Is there a gap in a qubit chain with the move 101 ↔ 111?

Each site of an infinite chain has the states |0⟩, |1⟩, and H = Σhᵢ, where hᵢ acts on 3 consecutive sites as 3P₁ + (1/2)P₂, with orthogonal projectors on
P₁: 2|101⟩ + |111⟩
P₂: |100⟩
Bound Δ, the infimum of the positive spectrum over all finite defects and domain walls between zero-energy states.

All bounds are rounded outwards (lower ones down, upper ones up).

Up to period 3, the repeating pattern on which no term acts is 0.

Upper bounds. H maps a finite defect in such patterns only to other shapes and positions of it, and any positive level among these is at least Δ. A search of hundreds of defects for low levels gave these examples:
- …000 100100101 000… and …000 100100111 000… form a closed class, which stays in place. On it 10H = [[39,12], [12,21]]. Here the lowest level is 3/2.
- …000 100101 000… and …000 100111 000… form a closed class, which stays in place. On it 5H = [[17,6], [6,8]]. Here the lowest level is 1.
- …000 1 000… cannot move. On it H = 1/2.

On 4 sites, h₁+h₂ splits the strings on which it acts into connected classes:
0100 (and 3 more with this spectrum): 1/2
0101 0111 (and 1 more with this spectrum): [[12,6], [6,3]]/5, eigenvalues 0, 3
1011 1101 1111: [[12,0,6], [0,12,6], [6,6,6]]/5, eigenvalues 0, 12/5, 18/5

On 5 sites, h₁+h₂+h₃ has these classes:
00100 (and 9 more with this spectrum): 1/2
00101 00111 (and 1 more with this spectrum): [[12,6], [6,3]]/5, eigenvalues 0, 3
01011 01101 01111 (and 1 more with this spectrum): [[12,0,6], [0,12,6], [6,6,6]]/5, eigenvalues 0, 12/5, 18/5
10100 11100: [[29,12], [12,11]]/10, eigenvalues 1/2, 7/2
10101 10111 11011 11101 11111: [[24,6,0,6,0], [6,15,0,0,6], [0,0,12,0,6], [6,0,0,15,6], [0,6,6,6,9]]/5, characteristic polynomial x(x − 3)(125x³ − 1500x² + 5535x − 6264), eigenvalues 0, 2.22, 3, 3.73, 6.05

Lower bounds. Let εₘ be the least nonzero level of m consecutive terms with open ends. Terms more than 2 apart commute, so their products are ≥ 0, and ‖h‖ ≤ 3. Squaring the block and adding its translates, as Knabe did, then gives Δ ≥ (mεₘ − 2² × 3)/(m − 2), which no length below makes positive. A semidefinite program also finds a γ for which H² − γH splits into positive m-term pieces and positive distant products, so Δ ≥ γ.
m | largest matrix | εₘ ≥ | in the class of | unknowns in the program | γ | seconds
3 | 5 | 1/2 | 00100 | 9 | 0.499999 | 0.05
4 | 8 | 1/2 | 000100 | – | not run | 0.01
5 | 13 | 1/2 | 0000100 | – | not run | 0.02
6 | 21 | 1/2 | 00000100 | – | not run | 0.04
7 | 34 | 1/2 | 000000100 | – | not run | 0.07
8 | 55 | 0.499999 | 0000000100 | – | not run | 0.1
9 | 89 | 0.499999 | 00000000100 | – | not run | 0.2

A short certificate, checked exactly, is M = (1/2){h₁,h₂} + (1/2){h₂,h₃} + {h₁,h₃} + ΣᵢΣ_P aᵢ(P) g(P) Pᵢ ≥ 0, where h = Σg(P) P:
projector | g | a₁, a₂, a₃ | g − Σa
P₁ | 3 | 1/2, 1, 1 | 1/2
P₂ | 1/2 | 0, 0, 0 | 1/2
The anticommutators have total weight 1 at each distance up to 2, as in H², and farther terms commute and have products ≥ 0. So the translates of M add up to at most H² − (1/2)H, and Δ ≥ 1/2. On each class of connected states on which a term acts, M is
00100 (and 9 more with this spectrum): 0
00101 00111 (and 1 more with this spectrum): [[12,6], [6,3]]/5, eigenvalues 0, 3
01011 01101 01111: [[60,18,39], [18,60,39], [39,39,39]]/25, eigenvalues 0, 42/25, 117/25
10100 11100: [[36,18], [18,9]]/10, eigenvalues 0, 9/2
10101 10111 11011 11101 11111: [[756,348,0,318,144], [348,234,36,144,120], [0,36,120,36,96], [318,144,36,279,150], [144,120,96,150,147]]/50, eigenvalues 0, 0.860, 2.33, 4.80, 22.7
10110 11010 11110: [[60,36,48], [36,120,78], [48,78,63]]/50, characteristic polynomial x(1250x² − 6075x + 4428), eigenvalues 0, 0.893, 3.97

The certificate meets the last defect's level, so Δ = 1/2 exactly.